Charge transfer with three strictly correlated electrons on 7 sites of a triangular lattice

A finite lattice model has three electrons, at most two per site. Along two unit vectors at 60°, the sites are A (1,0), B (0,1), C (1,1), D (2,1), E (3,1), F (0,2), G (1,2):

   A
  B C D E
   F G

The gate-screened pair energy 120(1/r − 1/√(r² + 16)) is rounded to w = 91, 42, 33, 20, 16 at squared distances r² = 1, 3, 4, 7, 9. A pair on one site has w = 140. For 0 ≤ x ≤ 0.45 the mean occupations are ρ = A 0.45 − x, B 1.75 − x, C 0.3, D 0.15, E x, F 0.3, G 0.05 + x. A plan is a mixture of configurations (lists of occupied sites) with these means, and V(x) is the least mean repulsion of any plan.

The pair energies are
    A   B   C   D   E   F   G
A 140  91  91  42  20  42  33
B     140  91  33  16  91  42
C         140  91  33  91  91
D             140  91  42  91
E                 140  20  42
F                     140  91
G                         140

Lower bounds. For a potential u on the sites, let c be the least of repulsion minus summed u over the 77 configurations. Averaging over a plan gives V(x) ≥ c + Σ u_i ρ_i(x), a line of slope u_E + u_G − u_A − u_B. Each u below is optimal at the stated x, and a configuration that attains c is in brackets.
1. At x = 0, u = (150, 248, 150, 34, 0, 150, 52) has c = 322 − 646 = −324 (ABB) and Σuρ = 599.2 − 346x, so V ≥ 275.2 − 346x.
2. At x = 0.45, u = (66, 124, 124, 39, 0, 111, 84) has c = 166 − 274 = −108 (ABG) and Σuρ = 327.25 − 106x, so V ≥ 219.25 − 106x.
3. Lines 1 and 2 cross at x ≈ 0.23, where u = (101, 182, 150, 34, 0, 133, 52) has c = 224 − 416 = −192 (ABF) and Σuρ = 456.55 − 231x, so V ≥ 264.55 − 231x.
4. Lines 1 and 3 cross at x ≈ 0.09, where u = (150, 208, 150, 34, 0, 110, 52) has c = 322 − 566 = −244 (ABB) and Σuρ = 517.2 − 306x, so V ≥ 273.2 − 306x.
5. Lines 2 and 3 cross at x ≈ 0.36, where u = (97, 155, 146, 39, 0, 133, 75) has c = 224 − 385 = −161 (ABF) and Σuρ = 408.2 − 177x, so V ≥ 247.2 − 177x.
6. Lines 3 and 4 cross at x ≈ 0.12, where u = (124, 182, 150, 34, 0, 110, 52) has c = 224 − 416 = −192 (ABF) and Σuρ = 460 − 254x, so V ≥ 268 − 254x.
7. Lines 3 and 5 cross at x ≈ 0.32, where u = (97, 173, 146, 39, 0, 133, 57) has c = 224 − 403 = −179 (ABF) and Σuρ = 438.8 − 213x, so V ≥ 259.8 − 213x.
8. Lines 2 and 5 cross at x ≈ 0.39, where u = (88, 146, 146, 39, 0, 133, 84) has c = 166 − 318 = −152 (ABG) and Σuρ = 388.85 − 150x, so V ≥ 236.85 − 150x.
9. Lines 3 and 7 cross at x ≈ 0.26, where u = (97, 178, 146, 34, 0, 133, 52) has c = 224 − 408 = −184 (ABF) and Σuρ = 446.55 − 223x, so V ≥ 262.55 − 223x.

Upper bounds. At both ends, and wherever the highest line changes, a plan attains it:
x = 0: 0.3 BBC + 0.25 ABF + 0.2 ABB + 0.15 BBD + 0.05 BBF + 0.05 BBG costs 0.3·322 + 0.25·224 + 0.2·322 + 0.15·206 + 0.05·322 + 0.05·224 = 275.2.
Lines 1 and 4, x = 2/40 = 0.05: 0.3 ABF + 0.3 BBC + 0.15 BBD + 0.1 ABB + 0.1 BBG + 0.05 BBE costs 0.3·224 + 0.3·322 + 0.15·206 + 0.1·322 + 0.1·224 + 0.05·172 = 257.9.
Lines 4 and 6, x = 5.2/52 = 0.1: 0.3 ABF + 0.3 BBC + 0.15 BBD + 0.1 BBE + 0.1 BBG + 0.05 ABG costs 0.3·224 + 0.3·322 + 0.15·206 + 0.1·172 + 0.1·224 + 0.05·166 = 242.6.
Lines 6 and 3, x = 3.45/23 = 0.15: 0.3 ABF + 0.2 BBC + 0.2 BBG + 0.15 BBD + 0.1 BCE + 0.05 BBE costs 0.3·224 + 0.2·322 + 0.2·224 + 0.15·206 + 0.1·140 + 0.05·172 = 229.9.
Lines 3 and 9, x = 2/8 = 0.25: 0.3 BBG + 0.2 ABF + 0.2 BCE + 0.15 BBD + 0.1 BCF + 0.05 BBE costs 0.3·224 + 0.2·224 + 0.2·140 + 0.15·206 + 0.1·273 + 0.05·172 = 206.8.
Lines 9 and 7, x = 2.75/10 = 0.275: 0.325 BBG + 0.225 BCE + 0.175 ABF + 0.15 BBD + 0.075 BCF + 0.05 BEF costs 0.325·224 + 0.225·140 + 0.175·224 + 0.15·206 + 0.075·273 + 0.05·127 = 201.225.
Lines 7 and 5, x = 12.6/36 = 0.35: 0.4 BBG + 0.3 BCE + 0.15 BDF + 0.1 ABF + 0.05 BEF costs 0.4·224 + 0.3·140 + 0.15·166 + 0.1·224 + 0.05·127 = 185.25.
Lines 5 and 8, x = 10.35/27 = 23/60: 11/30 BBG + 4/15 BCE + 0.15 BDF + 7/60 BEF + 1/15 ABG + 1/30 BCF costs (11/30)·224 + (4/15)·140 + 0.15·166 + (7/60)·127 + (1/15)·166 + (1/30)·273 = 179.35.
Lines 8 and 2, x = 17.6/44 = 0.4: 0.35 BBG + 0.25 BCE + 0.15 BDF + 0.15 BEF + 0.05 ABG + 0.05 BCG costs 0.35·224 + 0.25·140 + 0.15·166 + 0.15·127 + 0.05·166 + 0.05·224 = 176.85.
x = 0.45: 0.3 BBG + 0.2 BCE + 0.15 BDF + 0.15 BEF + 0.1 BCG + 0.1 BEG costs 0.3·224 + 0.2·140 + 0.15·166 + 0.15·127 + 0.1·224 + 0.1·100 = 171.55.
Mixing neighbouring plans attains it in between, so V is exact throughout. Its greatest sag below its end-to-end chord is 10.82, and relative to that the largest gap was 149% with 2 lines, 21% with 3 or 4, 9.6% with 5 or 6, 2.6% with 7 and 1.0% with 8.

At a kink two potentials are optimal, so their difference stops a combination of counts n from fluctuating:
x | slope | in every optimal plan
0.05 | −346 → −306 | n(BF) = 2
0.1 | −306 → −254 | n(AB) = 2
0.15 | −254 → −231 | n(F) − n(A) = 0
0.25 | −231 → −223 | n(ABC) = 2
0.275 | −223 → −213 | n(DG) − n(B) = −1
0.35 | −213 → −177 | n(G) − n(B) = −1
23/60 | −177 → −150 | n(G) − n(AB) = −1
0.4 | −150 → −106 | n(DEG) = 1
For any bias b between −306 and −254, V(x) − bx is least at x = 0.1.